Replacing the long-range repulsion in a C₁₁H₁₁ radical with one hexagon by a short-range lower bound

The molecule is C₁₁H₁₁, with the SMILES [CH2]C(=C)c1cccc(C=C)c1. Its 11 carbons, numbered in that order, have one π orbital each, and the 11 bonds are 1–2–3, 4–5–…–10, 2–4, 4–11 and 8–11. The Hamiltonian is H = −t Σ hᵢⱼ + U Σ nᵢ↑nᵢ↓ + Σ Vᵢⱼ(nᵢ − 1)(nⱼ − 1), where hᵢⱼ = Σσ (c†ᵢσ cⱼσ + h.c.) hops along a bond. Here t = 2.4 eV and U = 11.26 eV. The geometry is idealized as flat, with bonds of 1.4 Å, regular rings, radial bonds from the rings and 120° angles in the chains; 1–2–4–5 and 11–8–9–10 are trans. The last sum has each pair of atoms once. At r Å apart, Vᵢⱼ is Ohno's form U/√(1 + (Ur/14.4)²) rounded to 0.01 eV, which at the shortest distances gives 7.59 eV at 1.40 Å, 5.25 eV at 2.425 Å and 4.68 eV at 2.80 Å.

E₀ is the lowest energy of this finite Pariser–Parr–Pople model with 11 π electrons. How much of the repulsion can a short-range model keep, while staying below it as an operator?

Bounds are rounded outwards (lower ones down, upper ones up), and the uniform repulsion W is rounded down. Errors come from the printed numbers.

Up to one-body terms the repulsion is ½Σᵢⱼ Vᵢⱼnᵢnⱼ, with Vᵢᵢ = U. Some of its rows are:
atom 1: 11.26, 7.59, 5.25, 5.25, 3.67, 2.87, 2.77, 3.28, 2.77, 2.20, 4.68
atom 2: 7.59, 11.26, 7.59, 7.59, 5.25, 3.67, 3.28, 3.67, 2.87, 2.31, 5.25
atom 3: 5.25, 7.59, 11.26, 5.25, 4.68, 3.28, 2.77, 2.87, 2.31, 1.95, 3.67
atom 4: 5.25, 7.59, 5.25, 11.26, 7.59, 5.25, 4.68, 5.25, 3.67, 2.87, 7.59
atom 5: 3.67, 5.25, 4.68, 7.59, 11.26, 7.59, 5.25, 4.68, 3.28, 2.77, 5.25
atom 6: 2.87, 3.67, 3.28, 5.25, 7.59, 11.26, 7.59, 5.25, 3.67, 3.28, 4.68

Put xᵢ = nᵢ − 1, so that Σxᵢ = 0; all eigenvalues below are on such neutral vectors. If V − W is positive semidefinite on them, dropping ½x·(V − W)x can only lower the energy. This is Onsager's argument, and it leaves the repulsion W and a one-body potential. The simpler model's ground state, tried in the full H, also gives an upper bound. A uniform on-site W can be as large as V's least eigenvalue, 1.679 eV, whose charge pattern is (0.13, −0.34, 0.12, 0.50, −0.33, 0.27, −0.30, 0.40, −0.16, 0.07, −0.37). With W = 1.67 eV, the dropped term's mean in H's numerical ground state is spread over V's eigenvectors as follows.

eigenvalue v | ⟨x²⟩ along it | ½(v − 1.67)⟨x²⟩
1.679 | 0.8396 | 0.004
2.107 | 0.6213 | 0.136
2.690 | 0.5936 | 0.303
3.326 | 0.5295 | 0.438
3.793 | 0.5235 | 0.556
5.701 | 0.2691 | 0.542
6.510 | 0.2255 | 0.546
8.504 | 0.2144 | 0.733
12.401 | 0.0898 | 0.482
18.891 | 0.0583 | 0.502

A small semidefinite program then chooses, for each of three ranges, a W that is positive semidefinite on neutral vectors and makes that mean nearly least, and V − W ⪰ 0 is checked exactly after rounding. The longest-ranged W is not shown. The table has each entry where some W isn't 0.

atom or pair | V | W on-site | W up to one bond
1 | 11.26 | 5.63 | 4.26
2 | 11.26 | 0.26 | 4.10
3 | 11.26 | 5.72 | 5.99
4 | 11.26 | 1.22 | 4.04
5 | 11.26 | 1.60 | 3.82
6 | 11.26 | 2.60 | 5.64
7 | 11.26 | 1.47 | 4.70
8 | 11.26 | 0.97 | 3.43
9 | 11.26 | 1.44 | 5.35
10 | 11.26 | 4.91 | 7.31
11 | 11.26 | 2.13 | 3.74
1–2 | 7.59 | 0 | 1.00
2–3 | 7.59 | 0 | 1.75
2–4 | 7.59 | 0 | 1.23
4–5 | 7.59 | 0 | 1.02
4–11 | 7.59 | 0 | 1.25
5–6 | 7.59 | 0 | 1.75
6–7 | 7.59 | 0 | 2.02
7–8 | 7.59 | 0 | 1.09
8–9 | 7.59 | 0 | 1.17
8–11 | 7.59 | 0 | 0.94
9–10 | 7.59 | 0 | 3.00

Each interacting model's energy is certified by Barta's inequality in Lieb's cone of spin-reflection-positive states, in about 1.1 s. The best determinant found gives −22.138 eV, which is 1.438 eV above the last row's upper bound. Errors are measured from that bound, as shares of this correlation energy.

W | largest eigenvalue of V − W | dropped term's mean in H's state | Σ⟨nᵢ↑nᵢ↓⟩ in the simpler model | E₀ ≥ | E₀ ≤ | lower bound's error
none (Hartree) | 18.89 | 7.551 | 2.62 | −32.672 | −21.784 | 633%
uniform on-site | 17.22 | 4.242 | 2.34 | −28.528 | −22.683 | 344%
on-site | 16.36 | 3.163 | 2.17 | −27.224 | −22.965 | 254%
up to one bond | 11.44 | 1.394 | 2.09 | −25.075 | −23.455 | 104%
up to two bonds | 7.90 | 0.690 | 2.04 | −24.311 | −23.525 | 51%
all of V | 0.00 | 0.000 | 1.98 | −23.577 | −23.576 | –

Cutting V off in the fluctuations x, while keeping the one-body potential, isn't safe. Taking U alone or U and the bonds' Vᵢⱼ as W leaves least eigenvalues of −9.58 and −11.06 eV in V − W, and gives energies of about −13.430 and −30.743 eV, the first of which is above E₀.